Free energy of a mixed-spin Heisenberg cluster of four sites

Quantum spins a, c of size 3/2 and b, d of size 1 have H = ΣJ S·S′ = a·b + a·d + b·c + c·d − a·c. With ħ and Boltzmann's constant 1, bound F = −T ln Z at T = 2.

Bounds are rounded outwards (lower ones down, upper ones up), and the gaps between them come from the printed numbers.

There are 4² × 3² = 144 states. With X = S(S + 1) = 15/4 and 2, the means mₙ of Hⁿ over them are m₁ = 0, m₂ = ΣJ²XX′/3 = (4×2×(15/4) + (15/4)²)/3 = 235/16 and, with two triangles, abc and acd, m₃ = (2/3)ΣΠ(JX) − ΣJ³XX′/6 = (2/3)(−2×225/8) − (255/16)/6 = −1285/32. Exact integer traces give the next ones as 458095/768, −993345/256, 495520205/12288, −2865448215/8192.

Adding angular momenta, b·(a + c) ≥ −4, −a·c ≥ −9/4 and d·(a + c) ≥ −4, so H ≥ −41/4. Likewise b·(a + c) ≤ 3, −a·c ≤ 15/4 and d·(a + c) ≤ 3, so H ≤ 39/4.

Z/144 is the mean over the spectrum of φ(x) = exp(−(1/2)x), whose derivatives alternate in sign. A Gauss, Radau or Lobatto rule replaces the spectrum by a few weighted nodes with the same first K moments. It fixes none, one or both of those two ends as nodes, and the others are the roots of an orthogonal polynomial. By Hermite's remainder it overestimates Z if it has a node at −41/4, and otherwise underestimates it.
K = 2: Radau gives (235/1916) φ(−41/4) + 0.8773 φ(235/164) ≈ 20.627 + 0.429, so F ≥ −16.034.
   Radau gives 0.8662 φ(−235/156) + (235/1756) φ(39/4) ≈ 1.8396 + 0.0010, so F ≤ −11.159.
K = 3: Lobatto gives 0.086697 φ(−41/4) + 0.8560 φ(525/1364) + 0.05735 φ(39/4) ≈ 14.580 + 0.706 + 0.0004, so F ≥ −15.394.
   Gauss, from the roots of 752x² + 2056x − 11045, gives 0.3320 φ(−5.436) + 0.6680 φ(2.702) ≈ 5.030 + 0.173, so F ≤ −13.238.
K = 4: Radau, from the roots of 281328x² − 84056x − 2909405, gives 0.04444 φ(−41/4) + 0.4292 φ(−3.070) + 0.5264 φ(3.369) ≈ 7.474 + 1.992 + 0.098, so F ≥ −14.456.
   Radau, from the roots of 482928x² + 2131944x − 5870405, gives 0.2516 φ(−6.334) + 0.7283 φ(1.919) + 0.02010 φ(39/4) ≈ 5.972 + 0.279 + 0.0002, so F ≤ −13.605.
K = 5: Lobatto, from the roots of x² + 0.8810x − 10.80, gives 0.03822 φ(−41/4) + 0.3650 φ(−3.756) + 0.5900 φ(2.875) + 0.006824 φ(39/4) ≈ 6.428 + 2.387 + 0.140 + 5×10⁻⁵, so F ≥ −14.325.
   Gauss, from the roots of x³ + 6.12498x² − 23.8653x − 49.8044, gives 0.107865 φ(−8.28069) + 0.4588 φ(−1.601) + 0.4333 φ(3.757) ≈ 6.777 + 1.022 + 0.066, so F ≤ −14.064.
K = 6: Radau, from the roots of x³ + 1.9545x² − 22.619x − 6.6744, gives 0.02804 φ(−41/4) + 0.18010 φ(−5.7107) + 0.4355 φ(−0.2889) + 0.3564 φ(4.045) ≈ 4.716 + 3.130 + 0.503 + 0.047, so F ≥ −14.196.
   Radau, from the roots of x³ + 7.517x² − 17.72x − 66.73, gives 0.08771 φ(−8.673) + 0.4178 φ(−2.255) + 0.4920 φ(3.411) + 0.002514 φ(39/4) ≈ 6.705 + 1.290 + 0.089 + 2×10⁻⁵, so F ≤ −14.119.

Twenty traces took <0.01 s. Gaps are relative to −T ln 144 − F, which is 4.24 at the last row's midpoint, and K = 11 is skipped.
K | F ≥ | F ≤ | gap
6 | −14.196 | −14.119 | 1.8%
7 | −14.184 | −14.168 | 0.38%
8 | −14.1763 | −14.1724 | 0.092%
9 | −14.17571 | −14.17511 | 0.014%
10 | −14.17543 | −14.17530 | 0.0031%
12 | −14.1754042 | −14.1754017 | 5.9×10⁻⁵%
For the lower bound at K = 6, the bond-by-bond floor −49/4 gives −14.251.

The susceptibility has χT = tr M²e^(−H/T)/Z, with M = ΣSᶻ. The same rules bound that trace, on the spectrum weighted by M², and it is divided by the opposite bound on Z. The mean of M² over all states is ΣX/3 = 23/6, that of M²H is (2/9)ΣJXX′ = 85/24, and higher powers of H give 13685/288, 3125/384, 5844485/4608, −21986315/6144. With K = 12:
T | F ≥ | F ≤ | χT ≥ | χT ≤
8 | −40.773 | −40.772 | 3.324 | 3.325
4 | −22.030 | −22.029 | 2.729 | 2.730
2 | −14.176 | −14.175 | 1.741 | 1.742
1 | −11.597 | −11.595 | 0.981 | 0.984
1/2 | −10.82 | −10.80 | 0.64 | 0.73